Moment hierarchy for the mixed-spin (1/2, 5/2) Heisenberg model on the two-sublattice square lattice

Spins 1/2 (A sites) and 5/2 (B sites) sit on the infinite square lattice. Its 2D cell has two sites (A, B), and B(1,0) is B shifted by (1,0) cells. Each cell's four bonds are equivalent, with J = 1: A–B, A–B(1,0), A–B(0,1), A–B(1,1).
H = Σ J Sᵢ·Sⱼ counts each bond once, with ħ = 1. Bound the ground-state energy per site, e.

Bounds and proved ranges are rounded outwards (lower ends down, upper ends up). Gaps and percentages come from the printed numbers.

Let c be the mean of ⟨S·S⟩ over the bonds. Then e = 2c. Squares give a first bound. Their four-spin terms cancel by S×S = iS, and an unbonded pair is given its extreme S·S.
Let S be A's spin, and L the sum over B, B(1,0), B(0,1), B(1,1). For U = −11S − 0.5 L + iS×L and V = 5.5 + S·L,
  0 ≤ U†·U + V² = 121 + 42S·L + L².
On average S·L = 4c and L² ≤ 110, so 168c ≥ −231.
Multiplying by 1/84 gives e ≥ −2.7500.

Any state bounds e from above. These repeat a unit along the given cell vectors, perhaps with commuting or disjoint gates on top, so that interval arithmetic can evaluate them on the infinite lattice.
optimized unit | repeated by | e ≤
two unentangled spins | (1,0) (0,1) | −2.5 + 10⁻⁶
two spins with 4 commuting gates exp(−iθSᶻSᶻ), one a bond, in local axes | (1,0) (0,1) | −2.7169
one 8-site cluster | (2,−2) (1,1) | −2.6426
one 8-site cluster joined by four 2-site gates | (2,−2) (1,1) | −2.7004

The matrix ⟨P†Q⟩ over any list of operators is positive semidefinite in every state. A ground state averaged over symmetries keeps its energy, so entries can be equated under translations and 8 point operations, and many vanish or coincide by spin symmetries and time reversal. Optimizing over the remaining entries, or moments, is a semidefinite program, whose dual certificate is verified in interval arithmetic. Lists are centred on A and B, with 1 included, and reach is the sum of an operator's sites' distances from the centre, in bonds. For example, with A, B, B(1,0) as sites 0 to 2, the matrix's real part, summed over components, includes
P \ Q | S₀ | S₁ | S₂ | iS₀×S₁ | iS₀×S₂
S₀ | 3/4 | c | c | −c | −c
S₁ | c | 35/4 | ⟨S₁·S₂⟩ | c | 0
S₂ | c | ⟨S₁·S₂⟩ | 35/4 | 0 | c
iS₀×S₁ | −c | c | 0 | 35/8 − (1/2)c | (1/2)⟨S₁·S₂⟩
iS₀×S₂ | −c | 0 | c | (1/2)⟨S₁·S₂⟩ | 35/8 − (1/2)c

rung | operators added (how many at each centre) | moments | e ≥ | relative gap to −2.7169 | seconds
1 | Sᵢ to reach 1 (5+5) | 5 | −5.1235 | 89% | <0.1
2 | Sᵢ to reach 6 (85+85) | 75 | −5.1235 | 89% | 0.1
3 | Sᵢ·Sⱼ on bonds to reach 5 (36+36) | 119 | −3.0857 | 14% | 0.2
4 | Sᵢ×Sⱼ on bonds to reach 7 (64+64) | 274 | −2.8643 | 5.4% | 0.7
5 | rank-2 SᵢSⱼ on bonds to reach 5 (36+36) | 274 | −2.8643 | 5.4% | 0.8
6 | products of spins two steps apart to reach 4 (138+138) | 860 | −2.7348 | 0.66% | 3
7 | three-spin products to reach 3 (72+72) | 1334 | −2.7323 | 0.57% | 5
8 | Sᵢ to reach 7 (113+113); Sᵢ·Sⱼ on bonds to reach 15 (256+256); Sᵢ×Sⱼ on bonds to reach 11 (144+144); rank-2 SᵢSⱼ on bonds to reach 15 (256+256); products of spins two steps apart to reach 8 (474+474); three-spin products to reach 5 (136+136) | 5046 | −2.7320 | 0.56% | 200
Rank 2 is the symmetric traceless part of the tensor product, and pairs two steps apart get all three products. Three-spin products live on connected triples, as Sᵢ(Sⱼ·Sₖ) and Sᵢ·(Sⱼ×Sₖ). The levels of a four-arm star require 4c ≥ −5.5, but rungs 1, 2, 3, 4 and 5 have −10.247, −10.247, −6.171, −5.729 and −5.729. Rung 6 has −5.470.

Starting from rung 7's −2.7323, each group of operators is either dropped or extended by one shell, and the extensions' gains were used to choose rung 8:
operators | e ≥ if dropped | next reach (how many) | moments | e ≥ if extended
Sᵢ | −2.7358 | 7 (113+113) | 1503 | −2.7323
Sᵢ·Sⱼ on bonds | −2.7325 | 7 (64+64) | 1416 | −2.7323
Sᵢ×Sⱼ on bonds | −2.7473 | 9 (100+100) | 1532 | −2.7323
rank-2 SᵢSⱼ on bonds | −2.7323 | 7 (64+64) | 1416 | −2.7323
products of spins two steps apart | −2.7343 | 6 (282+282) | 1810 | −2.7321
three-spin products | −2.7348 | 4 (88+88) | 1459 | −2.7323
Dropping Sᵢ×Sⱼ on bonds costs most, 0.015 or 97% of that rung's gap. Of the extensions that were run, that of products of spins two steps apart gains most, 0.0002 or 1.3% of that rung's gap. Adding Sᵢ·Sⱼ on bonds gained 2.0378 at first, but only 0.0002 of that is lost by dropping them now.

Rung 8 raises the −2.7500 worked out above to −2.7320, with a separate certificate that isn't printed. So −2.7320 ≤ e ≤ −2.7169, which is 0.2169 to 0.2320 below the unentangled state's −2.5. Quantum Monte Carlo on 968 sites at temperature 1/20 gives an uncertified −2.7299 ± 0.0006. Minimizing and maximizing a mean under rung 7 and e ≤ −2.7169 bounds it too.
symmetry-averaged mean | rung 8, uncertified | proved range
S·S on A–A(1,0) (2 steps) | 0.231 | 0.216 to 0.242
S·S on A–A(1,1) (2 steps) | 0.221 | 0.200 to 0.237
S·S on A–B(−1,0) (3 steps) | −1.138 | −1.208 to −1.052
S·S on A–B(−1,−1) (3 steps) | −1.129 | −1.223 to −1.012
S·S on A–A(2,0) (4 steps) | 0.211 | 0.168 to 0.243